Exact dimer ground states of a spin-(1, 1, ½) chain with one dimer and a lone spin per cell

Each cell n ∈ ℤ has spins aₙ, bₙ and cₙ of lengths 1, 1 and ½ (ħ = 1), in that order. With Tₙ = aₙ + bₙ,

H = D + λV, D = Σₙ 0.5 Tₙ², V = Σₙ [bₙ·Tₙ₊₁ + cₙ·Tₙ₊₁ + cₙ·Tₙ + aₙ₊₁·Tₙ].

Singlets on these dimers have energy 0. Bracket the range −λ₋ ≤ λ ≤ λ₊ in which no state is lower.

Bounds are rounded outwards (lower ones down, upper ones up), but values after ≈ are rounded to the nearest. Percentages come from the printed bounds.

If C is a spin, or a sum of spins, outside a dimer of total spin T, and has length at most ℓ, then −r T²/2 ≤ C·T ≤ ℓ T²/2, with r = 1 for ℓ = ½ and ℓ + 1 otherwise, the triplet being the worst case. H ≥ 0 as long as each dimer's term in D pays for its terms in λV.

For λ > 0, the terms of V, grouped by dimer, obey (bₙ₋₁ + cₙ₋₁ + cₙ + aₙ₊₁)·Tₙ ≥ −4 Tₙ²/2, so λ₊ ≥ 1/4.

Any state with ⟨λV⟩ < 0 wins once |λ| > ⟨D⟩/|⟨V⟩|. Trial states that gained little or nothing are left out. As a product state that repeats every two cells, couple b₁ + c₂ (spin 3/2) with a₂ to total spin ½, pointing down, so that ⟨b₁·a₂⟩ = −5/3, ⟨a₂·c₂⟩ = −5/6, ⟨bᶻ₁⟩ = −5/9, ⟨cᶻ₂⟩ = −5/18 and ⟨aᶻ₂⟩ = 1/3; couple c₁ + a₃ (spin 3/2) with b₂ to total spin ½, pointing up, so that ⟨c₁·b₂⟩ = −5/6, ⟨b₂·a₃⟩ = −5/3, ⟨cᶻ₁⟩ = 5/18, ⟨aᶻ₃⟩ = 5/9 and ⟨bᶻ₂⟩ = −1/3. Per cell this has ⟨D⟩ = 145/81 and ⟨V⟩ = −100/27, so λ₊ ≤ 29/60 ≈ 0.4833. The best state of a finite run, with singlets and unpolarized lone spins elsewhere, gives λ₊ ≤ 0.4544 on a₁…b₂ (total spin ½), 0.3685 on a₁…c₂ (0), 0.3490 on c₁…c₃ (½), 0.3212 on a₁…b₃ (0) and 0.3159 on a₁…c₃ (½). Matrix-product states of bond dimension χ give λ₊ ≤ 0.5890/1.9405 ≤ 0.3036 (χ = 8), 0.3867/1.3220 ≤ 0.2926 (χ = 16) and 0.3778/1.3048 ≤ 0.2896 (χ = 32). Sharing each term among its copies in a cluster, equally or optimally, gives these lower bounds on λ₊:

best cluster tried of each length | equal shares | optimized | short of 0.2896 by | time
a₁…b₂ | 0.227 | 0.227 | 22% | 0.03 s
b₁…a₃ | 0.2499 | 0.2499 | 14% | 0.03 s
a₁…a₃ | 0.205 | 0.253 | 13% | 0.08 s
a₁…b₃ | 0.214 | 0.2579 | 11% | 0.6 s
b₁…a₄ | 0.269 | 0.269 | 7.1% | 3 s

So 0.269 ≤ λ₊ ≤ 0.2896. The lower bound comes from the row b₁…a₄, and the upper from the state with χ = 32, by separate certificates that are not printed.

For λ < 0, the terms of −V, grouped by dimer, obey −(bₙ₋₁ + cₙ₋₁ + cₙ + aₙ₊₁)·Tₙ ≥ −3 Tₙ²/2, so λ₋ ≥ 1/3. H is also the sum of the translates of

0.25 T₁² + 0.25 T₂² + λ[b₁·T₂ + c₁·T₂ + c₁·T₁ + a₂·T₁],

which on a₁…b₂ first turns negative at |λ| = 0.3683 for total spin 3/2, 0.4031 for 5/2, 0.4644 for 7/2 and 0.5000 for 9/2 (and no sooner for any other), so λ₋ ≥ 0.368.

As a product state that repeats every cell, point a₁, b₁, c₁ up. Per cell this has ⟨D⟩ = 3 and ⟨V⟩ = 6, so λ₋ ≤ 1/2. Finite runs give λ₋ ≤ 0.4769 on a₁…c₃ (total spin 5/2). Matrix-product states give λ₋ ≤ 1.1148/2.6491 ≤ 0.4209 (χ = 8), 0.6471/1.6056 ≤ 0.4031 (χ = 16) and 0.5975/1.4946 ≤ 0.3998 (χ = 32). Clusters give these lower bounds on λ₋:

best cluster tried of each length | equal shares | optimized | short of 0.3998 by | time
a₁…b₂ | 0.368 | 0.368 | 8.0% | 0.02 s
a₁…c₂ | 0.351 | 0.368 | 8.0% | 0.03 s
a₁…a₃ | 0.292 | 0.369 | 7.7% | 0.07 s
a₁…b₃ | 0.333 | 0.376 | 6.0% | 0.7 s
a₁…c₃ | 0.341 | 0.376 | 6.0% | 3 s

So 0.376 ≤ λ₋ ≤ 0.3998. The lower bound comes from the row a₁…b₃, and the upper from the state with χ = 32, by separate certificates that are not printed.